Stretching zero-point energy of NaSK

Consider the 2 bonds of NaSK, leaving out all other motion: 1 is Na–S (2.414 Å, a = 1.21 Å⁻¹); 2 is K–S (2.763 Å, a = 1.11 Å⁻¹). With Δrᵢ a bond's extension and aᵢ its Morse parameter, let xᵢ = aᵢΔrᵢ ∈ ℝ, pᵢ = −i∂/∂xᵢ and yᵢ = 1 − exp(−xᵢ). Wilson's kinetic matrix and B3LYP/def2-TZVPP force constants, rounded and without couplings under 0.4%, give symmetric matrices g and f. In cm⁻¹, H = p·gp + y·fy, with

p·gp = 1.85p₁² + 1.18p₂² − p₁p₂,
y·fy = 17500y₁² + 15500y₂² + 300y₁y₂.

Bound its lowest eigenvalue E. All claims are about this model, not about experiment.

Bounds, including any figure marked "at least" or "at most", are rounded outwards (lower ones down, upper ones up); within lower bounds, ε and d·η/2 are rounded up, and the bonds' energies down, while the full N is shrunk slightly. The percentages below come from the printed numbers.

Uncoupled, each bond would be a Morse oscillator with energy √(gᵢᵢfᵢᵢ) − gᵢᵢ/4, in all 179.468 + 134.946 = 314.414. Since |2gᵢⱼpᵢpⱼ| ≤ ε(gᵢᵢpᵢ² + gⱼⱼpⱼ²) for ε = |gᵢⱼ|/√(gᵢᵢgⱼⱼ), and likewise for f, paying for the cross terms leaves the shares (0.661, 0.661) of the gᵢᵢ and (0.99, 0.99) of the fᵢᵢ. So E ≥ 145.24 + 109.2 = 254.44, and with one quantum in bond 2 the next level is at least 471.69.

Completing a square with any vector field F(x) gives p·gp ≥ div F − F·g⁻¹F. Take F = N(y − η) for a matrix N with diagonal d, so that div F = Σdᵢ(1 − yᵢ), and put η = f⁻¹d/2. What remains is a quadratic form, and

E ≥ tr N − d·η/2 whenever f − Nᵀg⁻¹N ⪰ 0.

For N = diag(150.9, 107.1) that matrix has the pivots 3600, 9.32, and E ≥ 258 − 0.51. The choice N = √(gf) makes the matrix vanish. Its trace is half the sum of the harmonic frequencies 241.6, 379.0, which before their rounding is at least 310.3376. It has d = (177.86, 132.48) and η = (0.00505, 0.00422), whose unrounded values give d·η/2 ≤ 0.7286. A rounded version that passes the test exactly is N = [177.86, −24.08; −27.62, 132.47], which gives 309.601.

From above, take the product of exp(−bᵢ(1 − mᵢ)xᵢ + bᵢyᵢ), with b = (97.26, 114.6) and means ⟨y⟩ = m = (0.0051, 0.00431). Its energy is 156.83 (kinetic) + 156.84 (variances) + 0.75 (m·fm). Ritz's method multiplies it by polynomials in y. Each distance below is to the best opposite bound, 309.617351 or 309.617372, relative to the anharmonic correction 0.7286.

method | bound | distance | time
N diagonal | ≥ 257.49 | 7150% | 30 ms
N full (4 entries) | ≥ 309.6090 | 1.1% | 2 ms
degree 0 (1 function) | ≤ 314.5 | 670% | 10 ms
degree 2 (6 functions) | ≤ 309.712 | 13% | 20 ms
degree 4 (15 functions) | ≤ 309.6199 | 0.35% | 10 ms
degree 6 (28 functions) | ≤ 309.617435 | 0.012% | 10 ms
degree 8 (45 functions) | ≤ 309.617372 | 0.0029% | 10 ms

Temple's inequality, with the variance 0.003187 at degree 8 and the next level's bound 471.69, gives E ≥ 309.617351. That beats the full N. So 309.617351 ≤ E ≤ 309.617372 for NaSK, and the uncoupled value is too high by at least 4.7.

Relative to the diagonal, bonds 1 and 2 are coupled by −0.338 in g and 0.009 in f, and their y's have correlation −0.177 in the Ritz state. Ignoring it costs at most 53 from below (N diagonal) and at most 4.9 from above (a product).

Gaps and ratios use the printed bounds unless stated. Intermediate decimals and uncertified values are each rounded from full precision. The final lower bound is from Temple's inequality. The rounded N that is printed proves less.